Grand potential of free fermions on the floret pentagonal lattice with two types of bond at T = 1

The infinite floret pentagonal lattice has sites A to I in each cell (r₁,r₂). With a bare letter meaning cell 0, the bonds of type 1 are the translates of A–B, A–D, A–I(0,−1), B–H(1,−1), C–F(−1,0), C–H(0,−1), D–H, E–F, E–H, F–G, G–H(1,0) and H–I; those of type 2 are the translates of B–E, C–D and G–I. Spinless fermions hop with the one-particle matrix h, whose elements are −2 on type 1 and −1 on type 2, with site energies 2 measured from the chemical potential. With Boltzmann's constant 1, bound W = 1 − T ln 2 − Ω, where Ω is the grand potential per site.

Bounds are rounded outwards (lower ones down, upper ones up), and the gaps between them come from the printed numbers.

Over h's eigenvalues ε, Ω = ⟨ε⟩/2 − T⟨ln 2cosh(ε/2T)⟩. So W is the mean of g(x) = ln cosh((1/2)√x) over the spectrum of x = h². As a sum of T ln(1 + x/ν²) over Matsubara frequencies ν, g has derivatives of alternating sign. The absolute entries of h map the site weights (1, 1, 1, 1, 1, 1, 1, 2, 1) to (8, 9, 9, 9, 9, 8, 9, 16, 9), at most 9 times as much, so x ≤ 81.

Summing the squares in a row of hᵏ gives the diagonal of h²ᵏ.
At A and F, h²: 4×2² = 16; h⁴: 16² + 3×8² + 3×4² + 3×2² = 508; h⁶: 80² + 3×58² + 3×20² + 12×8² + 6×4² = 18556; h⁸: 508² + 3×320² + 3×212² + 9×56² + 3×48² + 3×34² + 12×16² + 9×8² = 742348.
At B, C, D, E, G and I, h²: 3×2² + 1² = 13; h⁴: 13² + 2×8² + 8×4² + 2×2² = 433; h⁶: 82² + 62² + 58² + 29² + 3×24² + 4×20² + 5×8² + 12×4² = 18613.
At H, h²: 7×2² = 28; h⁴: 28² + 6×8² + 6×4² + 6×2² = 1288; h⁶: 152² + 6×82² + 6×20² + 6×8² + 12×4² = 66424; h⁸: 1288² + 6×512² + 6×212² + 6×58² + 6×48² + 6×16² + 18×8² = 3538168.

For k = 0, 1, …, the moments mₖ = ⟨xᵏ⟩ begin 1, 46/3, 1634/3, 71738/3, 3439010/3, 57692782, 8968317682/3, 473079361178/3. The means of (81 − x)xᵏ begin 197/3, 2092/3, 60616/3, 2371768/3, 35160488, 5051028344/3.

A Gauss, Radau or Lobatto rule replaces the spectrum by a few weighted nodes with the same moments up to order K, fixing none, one or both ends of x's range as nodes. The others are the roots of a polynomial that is orthogonal under the weight which vanishes at those ends. The rule integrates a Hermite interpolant of g, whose remainder has one sign, so rules with a node at 0 give lower bounds and the others upper bounds.
K = 1: Lobatto gives (197/243) g(0) + (46/243) g(81), so W ≥ 0.720.
   Gauss gives g(46/3), so W ≤ 1.285.
K = 2: Radau gives 0.5683 g(0) + 0.4317 g(817/23), so W ≥ 0.988.
   Radau gives 0.9330 g(2092/197) + 0.06698 g(81) ≈ 0.909 + 0.255, so W ≤ 1.164.
K = 3: Lobatto gives 0.5136 g(0) + 0.46260 g(28.975) + 0.02382 g(81) ≈ 0 + 0.9265 + 0.0907, so W ≥ 1.017.
   Gauss, from the roots of 1393x² − 70025x + 314996, gives 0.7433 g(4.995) + 0.2567 g(45.27) ≈ 0.391 + 0.686, so W ≤ 1.077.
K = 4: Radau, from the roots of 78749x² − 5121821x + 59125212, gives 0.3972 g(0) + 0.42334 g(15.006) + 0.1795 g(50.03) ≈ 0 + 0.5352 + 0.5106, so W ≥ 1.045.
   Radau, from the roots of 945611x² − 42553703x + 160929900, gives 0.7043 g(4.168) + 0.2877 g(40.83) + 0.008047 g(81) ≈ 0.317 + 0.720 + 0.031, so W ≤ 1.068.

Gaps are relative to the last row's midpoint, W ≈ 1.06, and some odd K are skipped.
K | W ≥ | W ≤ | gap/W
5 | 1.0493 | 1.0579 | 0.81%
6 | 1.0547 | 1.0573 | 0.25%
7 | 1.05503 | 1.05594 | 0.086%
8 | 1.05555 | 1.05586 | 0.029%
10 | 1.055677 | 1.055733 | 0.0053%
12 | 1.0557010 | 1.0557094 | 0.00079%
14 | 1.0557036 | 1.0557049 | 0.00012%
15 | 1.05570380 | 1.05570425 | 4.2×10⁻⁵%
These rules and 20 exact moments took 0.5 s. The high-temperature series begins 23/12 − 817/288 + 35869/4320 − 5846317/193536 ≈ −22.83, with growing terms. Over a range of T, K = 8 gives:
T | W ≥ | W ≤
4 | 0.441476 | 0.441477
2 | 0.743856 | 0.743858
1 | 1.05555 | 1.05586
1/2 | 1.2897 | 1.2963
1/4 | 1.428 | 1.454

The derivatives of ½√x tanh(√x/2T) and of √x alternate too. At K = 15, the first gives the energy −0.4620492 ≤ ⟨H − μN⟩ ≤ −0.4620435 per site, hence for the entropy s = (⟨H − μN⟩ − Ω)/T, 0.2868017 ≤ s ≤ 0.2868080. The second gives −0.618 ≤ Ω ≤ −0.605 at T = 0.